A particle in an octomino

· A B ·
· C · ·
D E F G
H · · ·

A to H are unit squares. Bound the lowest eigenvalue λ of the continuum −∇² in the lettered region, with ψ = 0 on its walls. Which shared edges matter most to the lower bound?

Bounds are rounded outwards (lower ones down, upper ones up). Gaps and losses come from the printed bounds.

Enlarging the region lowers λ, so the enclosing 4×4 box gives λ ≥ π²(1/16 + 1/16) ≥ 1.233. Rounding it into a disc of the same area 8 also lowers it (Faber–Krahn), so λ ≥ 2.4048²π/8 ≥ 2.271. Along a wall-to-wall chord of length ℓ, the kinetic energy is at least π²/ℓ² per unit probability. Summed over the axis-parallel chords through a point, 1/ℓ² is 1/16 + 1/9 = 25/144 in E; 1/16 + 1/4 = 5/16 in D; 1/9 + 1/4 = 13/36 in A; 1/16 + 1 = 17/16 in F and G; 1/9 + 1 = 10/9 in C; 1/4 + 1 = 5/4 in B and H. So λ ≥ 25π²/144 ≥ 1.713.

The inscribed 4×1 rectangle DEFG gives λ ≤ 17π²/16 ≤ 10.49. A better trial state mixes the normalized ground states of four rectangles, each extended by zero: u₁ on DEFG (4×1, level 10.49), u₂ on ACE (1×3, level 10.97), u₃ on AB (2×1, level 12.34) and u₄ on DH (1×2, level 12.34). Where they overlap, (∫uᵢuⱼ, ∫∇uᵢ·∇uⱼ) is (0.207, 0.356) for u₁u₂; (0.144, 0.445) for u₁u₄; (0.214, 0.767) for u₂u₃. These are rounded to the safe side, and ψ = 10u₁ + 9u₂ + 3u₃ + 2u₄ has ∫ψ² ≥ 248.576 and ∫|∇ψ|² ≤ 2221.288, so λ ≤ 8.937.

Hersch's method gives each shared edge its own number p, and adds p∫ψ² over that edge to the energy on one side and −p∫ψ² on the other, which changes nothing in total. Each square then separates into intervals with these Robin coefficients at their ends (∞ at walls), and λ is at least the lowest square's level. The table gives each interval's two coefficients and its ground state, with rounded constants and coordinates measured within the square, and adds up the exact levels, each rounded down.

square | x ends: ground state | y ends: ground state | level ≥
A | (∞, 1.9): sin(2.27x) | (−0.4, ∞): sin(1.26(1−y)) | 5.14 + 1.59 = 6.73
B | (−1.9, ∞): sinh(1.80(1−x)) | (∞, ∞): sin(πy) | −3.24 + 9.86 = 6.62
C | (∞, ∞): sin(πx) | (−1.7, 0.4): cosh(1.76(1−y) + 0.23) | 9.86 − 3.12 = 6.74
D | (∞, −0.4): sin(1.26x) | (1.9, ∞): sin(2.27(1−y)) | 1.59 + 5.14 = 6.73
E | (0.4, 1.8): cos(1.26x − 0.31) | (∞, 1.7): sin(2.22y) | 1.59 + 4.94 = 6.53
F | (−1.8, 1.9): sinh(1.80(1−x) + 1.8) | (∞, ∞): sin(πy) | −3.24 + 9.86 = 6.62
G | (−1.9, ∞): sinh(1.80(1−x)) | (∞, ∞): sin(πy) | −3.24 + 9.86 = 6.62
H | (∞, ∞): sin(πx) | (∞, −1.9): sinh(1.80y) | 9.86 − 3.24 = 6.62

Hence λ ≥ 6.53, set by E. Subdividing tightens this. Each row below uses the optimal p on its grid for the lower bound, and Rayleigh–Ritz with piecewise biquadratic functions for the upper one. Graded parts grow as 1:3:5:… from both ends.

parts per side | numbers p | functions | lower | upper | gap/upper | time
1 | 7 | 15 | 6.63 | 7.89 | 16% | 6 ms
2 equal | 46 | 93 | 6.97 | 7.76 | 10% | 10 ms
4 equal | 220 | 441 | 7.30 | 7.69 | 5.1% | 30 ms
8 equal | 952 | 1905 | 7.48 | 7.66 | 2.3% | 80 ms
8 graded | 952 | 1905 | 7.557 | 7.639 | 1.1% | 80 ms
16 graded | 3952 | 7905 | 7.612 | 7.636 | 0.31% | 0.5 s

The certificate's 6.53 closes 79% of the gap between Faber–Krahn's 2.271 and the upper bound 7.636.

The undivided squares give 6.635 with optimal p. Here one edge at a time is held at p = 0, a plain Neumann cut, and the others are re-optimized.

edge | size of its best p | λ ≥ | loss
C–E | 1.74 | 4.973 | 1.662
D–H | 1.90 | 5.721 | 0.914
E–F | 1.80 | 5.849 | 0.786
D–E | 0.45 | 6.238 | 0.397
A–B | 1.90 | 6.518 | 0.117
F–G | 1.90 | 6.614 | 0.021
A–C | 0.45 | 6.616 | 0.019

The largest p, 1.90 at A–B (tied with two others), isn't the most needed: its two squares hold 2.2% of the best trial state, and those of C–E hold 69%.